Density-matrix bounds for the nitrite ion (NO₂⁻) as O1–N–O2 bends, (6e, 6o)

The model geometry is C2v, with these bond lengths in Å: each N–O 1.25. Angle: O1–N–O2 117°. From there the angle O1–N–O2 is set to θ = 90°, 105°, 120°, 135°, 150°, 165° and 180°. At each point H is the Coulomb Hamiltonian of 6 electrons in the 6 natural orbitals of a ¹A₁ CASSCF/cc-pVDZ solution, with 9 inner orbitals (5 a₁, 1 b₁, 3 b₂) kept full. This finite model is defined by its integrals in double precision, and its lower bounds say nothing about the continuum.

Orbitals at 120° (C2v labels; main atomic weights):
1 (a₁): σ(N–O); O 2p 50%, N 2p 42%
2 (b₂): σ(N–O); O 2p 62%, N 2p 35%
3 (a₂): nonbonding π; O 2p 99%
4 (b₁): π*(N–O); N 2p 48%, O 2p 43%
5 (a₁): σ*(N–O); O 2p 37%, N 2s 25%, N 2p 24%
6 (b₂): σ*(N–O); N 2p 50%, O 2p 31%

E(θ) is H's lowest singlet eigenvalue, in millihartree (mEh) from −204.071 hartree. The correlation energy will mean its depth below the restricted Hartree–Fock solution of H that is reached from Φ, the closed-shell determinant of these orbitals with most weight in that state. How do the lower bounds hold up along this path, and do MP2 or coupled cluster fall below them?

Energy bounds are rounded outwards (lower ones down, upper ones up), and MP2, CCSD and CCSD(T) energies towards E. The bounds' gaps, and the percentages that follow, come from the printed numbers.

⟨H⟩ is linear in the one- and two-electron density matrices (the moments), so its minimum under conditions that every state obeys is a lower bound, here certified in interval arithmetic. The minimizing moments are called the optimum. With annihilators a, occupations n = a†a and their total N, ⟨B†B⟩ ≥ 0 for any linear combination B of monomials aa (D), a†a† (Q) or a†a (G). For aaa (T1) or a†aa (T2), the three-electron terms cancel in ⟨B†B + BB†⟩ ≥ 0. The moments are spin-invariant, and obey the sum rules ⟨X(N − 6)⟩ = ⟨XS_z⟩ = 0 for X = 1 or a†a.

Full CI gives the trial state Ψ (¹A₁), which is numerically exact, so the gaps below are the lower bounds' own slack.
θ | natural occupations | weight of Φ | correlation energy | E ≤
90° | 1.98 1.97 1.92 0.08 0.03 0.02 | 0.94 | 103 | −8.184
105° | 1.98 1.97 1.93 0.07 0.03 0.02 | 0.94 | 101 | −87.985
120° | 1.98 1.97 1.94 0.06 0.03 0.02 | 0.94 | 100 | −100.215
135° | 1.98 1.97 1.94 0.06 0.03 0.02 | 0.94 | 101 | −72.264
150° | 1.97 1.97 1.94 0.06 0.04 0.02 | 0.94 | 101 | −16.974
165° | 1.97 1.97 1.95 0.05 0.04 0.02 | 0.94 | 99.8 | 52.348
180° | 1.99 1.96 1.95 0.05 0.04 0.01 | 0.95 | 91.2 | 95.492

Lower bounds, with each gap as a share of the correlation energy:
θ | DQ | DQG | DQG+T1 | DQG+T1+T2
90° | −305 (288%) | −15.50 (7.1%) | −10.79 (2.5%) | −8.706 (0.51%)
105° | −378 (287%) | −94.82 (6.8%) | −90.35 (2.3%) | −88.474 (0.48%)
120° | −384 (284%) | −106.68 (6.5%) | −102.51 (2.3%) | −100.702 (0.49%)
135° | −354 (279%) | −78.67 (6.3%) | −74.65 (2.4%) | −72.776 (0.51%)
150° | −300 (280%) | −23.79 (6.7%) | −19.57 (2.6%) | −17.528 (0.55%)
165° | −227 (280%) | 44.77 (7.6%) | 49.51 (2.8%) | 51.767 (0.58%)
180° | −160 (280%) | 87.01 (9.3%) | 92.86 (2.9%) | 94.972 (0.57%)
mean seconds | 0.04 | 0.08 | 0.1 | 0.4

Next is the DQG optimum, uncertified. An eigenvalue is the least value of a condition's mean square over B with coefficients of norm 1 (– if above −10⁻⁵).
θ | DQG gap | largest difference from Ψ's occupations | T1 eigenvalue | T2 eigenvalue | gap closed by T1
90° | 7.316 | 0.0052 | −0.0068 | −0.0099 | 64%
105° | 6.835 | 0.0051 | −0.0064 | −0.0090 | 65%
120° | 6.465 | 0.0050 | −0.0066 | −0.0091 | 65%
135° | 6.406 | 0.0060 | −0.0068 | −0.010 | 63%
150° | 6.816 | 0.0076 | −0.0080 | −0.011 | 62%
165° | 7.578 | 0.0084 | −0.0086 | −0.012 | 63%
180° | 8.482 | 0.0065 | −0.0070 | −0.0092 | 69%

At 120°, Ψ has the leading weights |222000⟩ 0.944, |220200⟩ 0.025, |211110⟩ 0.0087 (digits are occupations of that point's natural orbitals, in order). The DQG optimum violates T1, for example on orbitals 1, 2 [σ(N–O)] and 5, 6 [σ*(N–O)]. Take B₁ = a₅↓a₅↑a₁↑ and B₂ = a₆↓a₅↑a₂↑ (braces are anticommutators).
rounded mean of | Ψ | DQG
{B₁†, B₁} = n₁↑n₅↑n₅↓ + (1−n₁↑)(1−n₅↑)(1−n₅↓) = 1 − n₁↑ − n₅↑ − n₅↓ + n₁↑n₅↑ + n₁↑n₅↓ + n₅↑n₅↓ | 0.0047 | 0.0010
{B₂†, B₂} = n₂↑n₅↑n₆↓ + (1−n₂↑)(1−n₅↑)(1−n₆↓) | 0.0048 | −0.0005
{B₁†, B₂} = [n₅↑ + (1−n₅↑)]a†₁↑a†₅↓a₆↓a₂↑ = a†₁↑a†₅↓a₆↓a₂↑ | −0.0034 | −0.0030
The last column's −0.0005 for B₂ is already impossible, and the cross term makes it worse. For B = B₁ + B₂, ⟨B†B + BB†⟩ = 0.0010 − 0.0005 − 2×0.0030 = −0.0055, against 0.0027 in Ψ. Alone, this 2×2 block gives E ≥ −106.52, closing 2.5% of the gap.

That optimum also violates T2, for example on orbitals 1 [σ(N–O)], 3 [nonbonding π], 4 [π*(N–O)] and 6 [σ*(N–O)]. Take B₁ = a†₄↓a₄↑a₁↓ and B₂ = a†₆↑a₄↑a₃↑.
rounded mean of | Ψ | DQG
{B₁†, B₁} = n₁↓n₄↑(1−n₄↓) + (1−n₁↓)(1−n₄↑)n₄↓ = n₄↓ + n₁↓n₄↑ − n₁↓n₄↓ − n₄↑n₄↓ | 0.0059 | 0.0058
{B₂†, B₂} = n₃↑n₄↑(1−n₆↑) + (1−n₃↑)(1−n₄↑)n₆↑ | 0.0004 | −0.0001
{B₁†, B₂} = −[n₄↑ + (1−n₄↑)]a†₁↓a†₆↑a₄↓a₃↑ = −a†₁↓a†₆↑a₄↓a₃↑ | 0.0003 | 0.0049
The last column's −0.0001 for B₂ is already impossible, and the cross term makes it worse. For B = B₁ − B₂, ⟨B†B + BB†⟩ = 0.0058 − 0.0001 − 2×0.0049 = −0.0041, against 0.0057 in Ψ. Alone, this 2×2 block gives E ≥ −106.53, closing 2.3% of the gap.

At 180°, where the DQG gap is largest in mEh, Ψ has the leading weights |222000⟩ 0.950, |220200⟩ 0.017, |211110⟩ 0.015. The DQG optimum violates T1, for example on orbitals 1 [σ(N–O)], 3 [nonbonding π] and 4 [π*(N–O)]. Take B₁ = a₃↑a₁↓a₁↑ and B₂ = a₄↓a₄↑a₃↑.
rounded mean of | Ψ | DQG
{B₁†, B₁} = n₁↑n₁↓n₃↑ + (1−n₁↑)(1−n₁↓)(1−n₃↑) = 1 − n₁↑ − n₁↓ − n₃↑ + n₁↑n₁↓ + n₁↑n₃↑ + n₁↓n₃↑ | 0.9644 | 0.9686
{B₂†, B₂} = n₃↑n₄↑n₄↓ + (1−n₃↑)(1−n₄↑)(1−n₄↓) | 0.0007 | 0.0016
{B₁†, B₂} = [n₃↑ + (1−n₃↑)]a†₁↑a†₁↓a₄↓a₄↑ = a†₁↑a†₁↓a₄↓a₄↑ | −0.0218 | −0.0594
In the last column the cross term's size exceeds the Cauchy–Schwarz limit √(0.9686×0.0016) = 0.0394. For B = B₁ + 12B₂, ⟨B†B + BB†⟩ = 0.9686 + 144×0.0016 − 24×0.0594 = −0.2266, against 0.5420 in Ψ. Alone, this 2×2 block gives E ≥ 87.50, closing 5.8% of the gap.

That optimum also violates T2, for example on orbitals 1 [σ(N–O)], 3 [nonbonding π] and 6 [σ*(N–O)]. Take B₁ = a†₁↓a₆↓a₃↑ and B₂ = a†₃↓a₆↓a₁↑.
rounded mean of | Ψ | DQG
{B₁†, B₁} = (1−n₁↓)n₃↑n₆↓ + n₁↓(1−n₃↑)(1−n₆↓) = n₁↓ − n₁↓n₃↑ − n₁↓n₆↓ + n₃↑n₆↓ | 0.0267 | 0.0280
{B₂†, B₂} = n₁↑(1−n₃↓)n₆↓ + (1−n₁↑)n₃↓(1−n₆↓) | 0.0041 | 0.0001
{B₁†, B₂} = −[n₆↓ + (1−n₆↓)]a†₃↑a†₃↓a₁↓a₁↑ = −a†₃↑a†₃↓a₁↓a₁↑ | −0.0035 | −0.0097
In the last column the cross term's size exceeds the Cauchy–Schwarz limit √(0.0280×0.0001) = 0.0017. For B = B₁ + 2B₂, ⟨B†B + BB†⟩ = 0.0280 + 4×0.0001 − 4×0.0097 = −0.0104, against 0.0291 in Ψ. Alone, this 2×2 block gives E ≥ 87.19, closing 2.1% of the gap.

MP2, CCSD (iterated from the CISD amplitudes) and CCSD(T) are floating-point values for the same H, on the restricted Hartree–Fock solution that Φ relaxes to.
θ | HOMO–LUMO gap (hartree) | MP2 | CCSD | CCSD(T)
90° | 0.65 | 14.8 | −7.07 | −7.80
105° | 0.68 | −67.4 | −87.08 | −87.61
120° | 0.69 | −80.8 | −99.36 | −99.83
135° | 0.71 | −53.1 | −71.35 | −71.85
150° | 0.71 | 2.4 | −15.94 | −16.51
165° | 0.72 | 71.4 | 53.49 | 52.84
180° | 0.73 | 111.9 | 96.55 | 95.96
All the values shown lie above the upper bounds, and so above E.

One point's lower bound and another's upper bound enclose E(180°) − E(120°), which the trial energies put at 195.707.
conditions | at least | at most | width over that
DQG | 87.01 − (−100.215) = 187.225 | 95.492 − (−106.68) = 202.172 | 7.6%
DQG+T1 | 92.86 − (−100.215) = 193.075 | 95.492 − (−102.51) = 198.002 | 2.5%
DQG+T1+T2 | 94.972 − (−100.215) = 195.187 | 95.492 − (−100.702) = 196.194 | 0.51%
DQG proves that 120° is the lowest of these points in this orbital space, whereas DQ cannot rule out 90°, 105°, 135°, 150°, 165° or 180°.